Lowest energy at 10 flux quanta per cell in a square lattice with plane group p4mm

A spinless charge in the infinite plane has H = (−i∇ − A)² + V, with

V = −0.2 C₁ + 0.6 C₂ − 0.2 C₃
C₁ = cos x + cos y
C₂ = cos x cos y
C₃ = cos 2x + cos 2y

Lengths are in units of a/2π and energies of (2πħ/a)²/2m, for a square of side a. Reciprocal vectors G = (h, j) have integer entries, and |G|² = h² + j². The field B = curl A is uniform, and B times the cell's area is 2π × 10. Bound the bottom E₀ of the spectrum.

Bounds are rounded outwards (lower ones down, upper ones up) unless marked ≈, and the factors exp(−X/2) and √(1 − exp(−X)) below are rounded up. Percentages come from the printed numbers.

The cell's area is 4π², so B ≈ 1.5915494, and without V the Landau levels are (2n + 1)B. Term by term V ≥ −(0.2×2 + 0.6×1 + 0.2×2) = −1.4, and subdividing the cell proves V ≥ v = −1.01. Hence E₀ ≥ B + v ≥ 0.581. By the diamagnetic inequality, E₀ is also at least its value with no field, which plane waves put above −0.087. To mix the two, let K = (−i∇ − A)² ≥ B and write H = 0.8K + (0.2K + V). The bracket is at least the bottom of −0.2∇² + V, which plane waves put above −0.352. So E₀ ≥ 0.8B − 0.352 ≥ 0.921, better than either.

Let P project on the lowest Landau level. It turns a wave exp(iG·r) into exp(−X/2) times a unitary, with X = |G|²/2B. These are the waves of V and V²:

wave | G² | sum of coefficients' sizes ≤ | X | exp(−X/2) ≤
C₁ | 1 | 2 | 0.314 | 0.855
C₂ | 2 | 1 | 0.6283 | 0.731
C₃ | 4 | 2 | 1.257 | 0.534
C₄ = cos 2x cos y + cos x cos 2y | 5 | 2 | 1.571 | 0.456
C₅ = cos 2x cos 2y | 8 | 1 | 2.513 | 0.285
C₆ = cos 3x + cos 3y | 9 | 2 | 2.827 | 0.244
C₇ = cos 3x cos y + cos x cos 3y | 10 | 2 | 3.142 | 0.208
C₈ = cos 4x + cos 4y | 16 | 2 | 5.0265 | 0.082

So ‖PVP‖ ≤ 0.4×0.855 + 0.6×0.731 + 0.4×0.534 = 0.9942. Each wave leaks out of the level with amplitude √(1 − exp(−X)), so the squared coupling to higher levels is at most (0.4×0.52 + 0.6×0.684 + 0.4×0.846)² ≤ 0.916. It's also at most ‖PV²P‖, and
V² = 0.17 − 0.08 C₁ − 0.16 C₂ + 0.11 C₃ − 0.04 C₄ + 0.17 C₅ + 0.04 C₆ − 0.12 C₇ + 0.02 C₈
makes that at most 0.17 + 0.16×0.855 + 0.16×0.731 + 0.22×0.534 + 0.08×0.456 + 0.17×0.285 + 0.08×0.244 + 0.24×0.208 + 0.04×0.082 ≤ 0.699. The two blocks of H are at least B − 0.9942 ≥ 0.5973 and 3B + v ≥ 3.7646. The 2×2 matrix with that diagonal and squared coupling 0.699 gives E₀ ≥ 0.390, which is no improvement. From above, the level's Gaussian state damps each wave by exp(−X). Centred at (0, 1)π, where C₁ ≈ 0, C₂ ≈ −1.00 and C₃ ≈ 2.00, it gives E₀ ≤ 1.158.

The unitaries for (1, 0) and (0, 1) commute up to exp(±2πi × 1/10), so they reduce to 10×10 clock and shift matrices, times phases exp(iθ₁) and exp(iθ₂). Now let P keep N levels. At each θ, Ritz's method gives an upper bound. Any E < (2N + 1)B + v is a lower one if no eigenvalue falls below it on subtracting [PV²P − (PVP)²]/[(2N + 1)B + v − E] (Schur). The best state's energy is stationary in θ, so a grid of half-spacing δ misses it by at most ½Σ|V(G)|(|h| + |j|)²δ² ≈ 2.20δ², an allowance that the lower bounds include.

N | (2N + 1)B + v | E₀ ≥ | E₀ ≤ | width/(B − E₀) | allowance for θ | time
1 | 3.76 | 1.094 | 1.149 | 11% | 0.00067 | 0.3 s
2 | 6.95 | 1.1113 | 1.1183 | 1.5% | 7.4×10⁻⁵ | 3.2 s
4 | 13.31 | 1.11256 | 1.11272 | 0.033% | 7.4×10⁻⁵ | 7.2 s
8 | 26.05 | 1.112575 | 1.112651 | 0.016% | 7.4×10⁻⁵ | 22 s

So 1.112575 ≤ E₀ ≤ 1.112651, and the lattice lowers the energy by between 0.478898 and 0.478975. The lowest level's upper bound alone finds 92% of the proved 0.478898. At other fields:

flux quanta | B | E₀ | B − E₀
0 | 0 | [−0.087, −0.086] | [0.086, 0.087]
5 | 0.7958 | [0.485, 0.487] | [0.308, 0.311]
10 | 1.5915494 | [1.112575, 1.112651] | [0.478898, 0.478975]
20 | 3.1831 | [2.515, 2.518] | [0.665, 0.669]